When does a Dirac level dive? Critical couplings of the softened Coulomb field 1/√(r² + 0.3r) in two dimensions

In the continuum in two dimensions (ħ = c = 1, unit mass), the radial Dirac equations are G′ + κG/r = (1 + E − V)F and F′ − κF/r = (1 − E + V)G. Here V = −ζf, with f = 1/√(r² + 0.3r). For κ = −1/2, 1/2 and −3/2, bound the ζ at which the lowest level reaches the lower continuum, E = −1. Errors are relative to that ζ.

Bounds are rounded outwards (lower ones down, upper ones up). Errors come from the printed numbers.

At E = −1, eliminating F leaves the form ∫[(G′ + κG/r)²/(ζf) + (2 − ζf)G²] dr, which is positive until the level dives. Completing the square with any y(r) gives ζ ≥ inf L, where L = (2 + y′ − 2κy/r)/((1 + y²)f). Setting the form to zero for a trial G, with averages in G², gives ζ ≤ (1 + √(1 + PK))/P, with P = ⟨f⟩ and K = ⟨(G′/G + κ/r)²/f⟩. From a simple start, and with coefficients from convex optimization, each step adds the term that does best and can be rounded and proved in interval arithmetic, with near ties going to the shorter formula. A few of the others, picked by rank, are compared with it, using unrounded and uncertified optima. The tables give L at a few radii, the lower bound's error, and the time to round and prove it. Errors are measured from the middle of a validated node count's interval.

Take κ = −1/2.
1. With y = 0.7, L = (2 + 0.7/r)/(1.49f) ≥ 1.16, tightest at r ≈ 0.17.
2. Adding ln(1 + 10r) removes 92% of the error. That gain would be 95% as large with r/(0.5 + r) and 66% with 1/(0.1 + r). With y = 0.21 + 0.455 ln(1 + 10r), y′ + y/r = 0.21/r + 0.455(ln(1 + 10r)/r + 10/(1 + 10r)) and L ≥ 1.475, tightest at r ≈ 0.038 and 0.36.
3. Adding √r removes 66% of the error. That gain would be 84% as large with e^(−5r) and 17% with 1/(0.02 + r). With y = 0.114 + 0.14 ln(1 + 10r) + 1.003√r, y′ + y/r = 0.114/r + 0.14 ln(1 + 10r)/r + 1.4/(1 + 10r) + 1.5045/√r and L ≥ 1.4944, tightest at r ≈ 0.068 and 0.65.
4. Adding 1/(0.02 + r) removes 92% of the error. That gain would be 89% as large with ln(1 + 50r) and 33% with r/√(0.25 + r²). With y = 0.115 + 0.11 ln(1 + 10r) + 1.0708√r − 0.001669/(0.02 + r), y′ + y/r = 0.115/r + 0.11 ln(1 + 10r)/r + 1.1/(1 + 10r) + 1.6062/√r − 0.08345/(r(1 + 50r)²) and L ≥ 1.50341, tightest at r ≈ 0.085 and 0.57.
A node count gives 1.504242 < ζ < 1.504243.
step | L(0.009) | L(0.066) | L(0.21) | L(0.56) | L(2) | error | time
1 | 2.82 | 1.31 | 1.17 | 1.51 | 3.38 | 23% | 10 ms
2 | 1.681 | 1.486 | 1.485 | 1.490 | 1.824 | 1.9% | 70 ms
3 | 1.667 | 1.4948 | 1.4983 | 1.4947 | 1.5080 | 0.65% | 0.2 s
4 | 1.50560 | 1.50359 | 1.50395 | 1.50344 | 1.50778 | 0.055% | 0.3 s
G = √r e^(−2.9r) has P ≈ 2.98230 and K = ⟨2.9²/f⟩ ≈ 3.90669, so ζ ≤ 1.528 (1.6%).

Take κ = 1/2.
1. With y = −0.7, L = (2 + 0.7/r)/(1.49f) ≥ 1.16, tightest at r ≈ 0.17.
2. Adding ln(1 + 50r) removes 84% of the error. That gain would be 95% as large with r/(0.2 + r). With y = −2 + 0.646 ln(1 + 50r), y′ − y/r = 2/r + 0.646(50/(1 + 50r) − ln(1 + 50r)/r) and L ≥ 1.84, tightest at r ≈ 0.10 and 0.94.
3. Adding r/(0.01 + r) removes 82% of the error. That gain would be 89% as large with r/√(0.0025 + r²). With y = −5.8 + 0.51 ln(1 + 50r) + 4.248r/(0.01 + r), y′ − y/r = 5.8/r + 0.51(50/(1 + 50r) − ln(1 + 50r)/r) − 4.248r/(0.01 + r)² and L ≥ 1.95, tightest at r ≈ 0.066 and 0.40.
A node count gives 1.97406 < ζ < 1.97407.
step | L(0.007) | L(0.053) | L(0.18) | L(0.51) | L(1) | error | time
1 | 3.17 | 1.40 | 1.16 | 1.45 | 2.07 | 41% | 10 ms
2 | 3.09 | 1.91 | 1.88 | 1.90 | 1.85 | 6.8% | 60 ms
3 | 2.075 | 1.951 | 1.957 | 1.955 | 2.078 | 1.2% | 0.2 s
G = r^(3/2) e^(−4.8r) has P ≈ 2.16808 and K = ⟨(2/r − 4.8)²/f⟩ ≈ 5.46310, so ζ ≤ 2.12 (7.4%). G = r^(3/2) e^(−6√r) has P ≈ 2.18318 and K = ⟨(2/r − 3/√r)²/f⟩ ≈ 4.58688, so ζ ≤ 1.9782 (0.21%).

Take κ = −3/2.
1. With y = 0.8, L = (2 + 2.4/r)/(1.64f) ≥ 2.57, tightest at r ≈ 0.36.
2. Adding ln(1 + 5r) removes 96% of the error. That gain would be 93% as large with e^(−2r). With y = 0.24 + 0.516 ln(1 + 5r), y′ + 3y/r = 0.72/r + 1.548 ln(1 + 5r)/r + 2.58/(1 + 5r) and L ≥ 2.851, tightest at r ≈ 0.63.
3. Adding e^(−2r) removes 69% of the error. That gain would be 60% as large with r/√(0.25 + r²). With y = −0.15 + 0.7218 ln(1 + 5r) + 0.369e^(−2r), y′ + 3y/r = −0.45/r + 0.7218(3 ln(1 + 5r)/r + 5/(1 + 5r)) + 0.369(3/r − 2)e^(−2r) and L ≥ 2.8583, tightest at r ≈ 0.14 and 0.51.
A node count gives 2.861537 < ζ < 2.861538.
step | L(0.06) | L(0.18) | L(0.39) | L(0.76) | L(2) | error | time
1 | 3.76 | 2.75 | 2.58 | 2.82 | 4.18 | 10% | 20 ms
2 | 2.931 | 2.854 | 2.856 | 2.853 | 2.999 | 0.37% | 90 ms
3 | 2.9090 | 2.8594 | 2.8591 | 2.8599 | 2.8610 | 0.11% | 0.2 s
G = r^(3/2) e^(−4.1r) has P ≈ 1.92458 and K = ⟨4.1²/f⟩ ≈ 10.3695, so ζ ≤ 2.899 (1.3%). G = r² e^(−7.1√r) has P ≈ 1.92102 and K = ⟨(0.5/r − 3.55/√r)²/f⟩ ≈ 10.0103, so ζ ≤ 2.86191 (0.013%).

The local and trial bounds alone prove that κ = −1/2 dives before κ = 1/2, and prove that κ = 1/2 dives before κ = −3/2.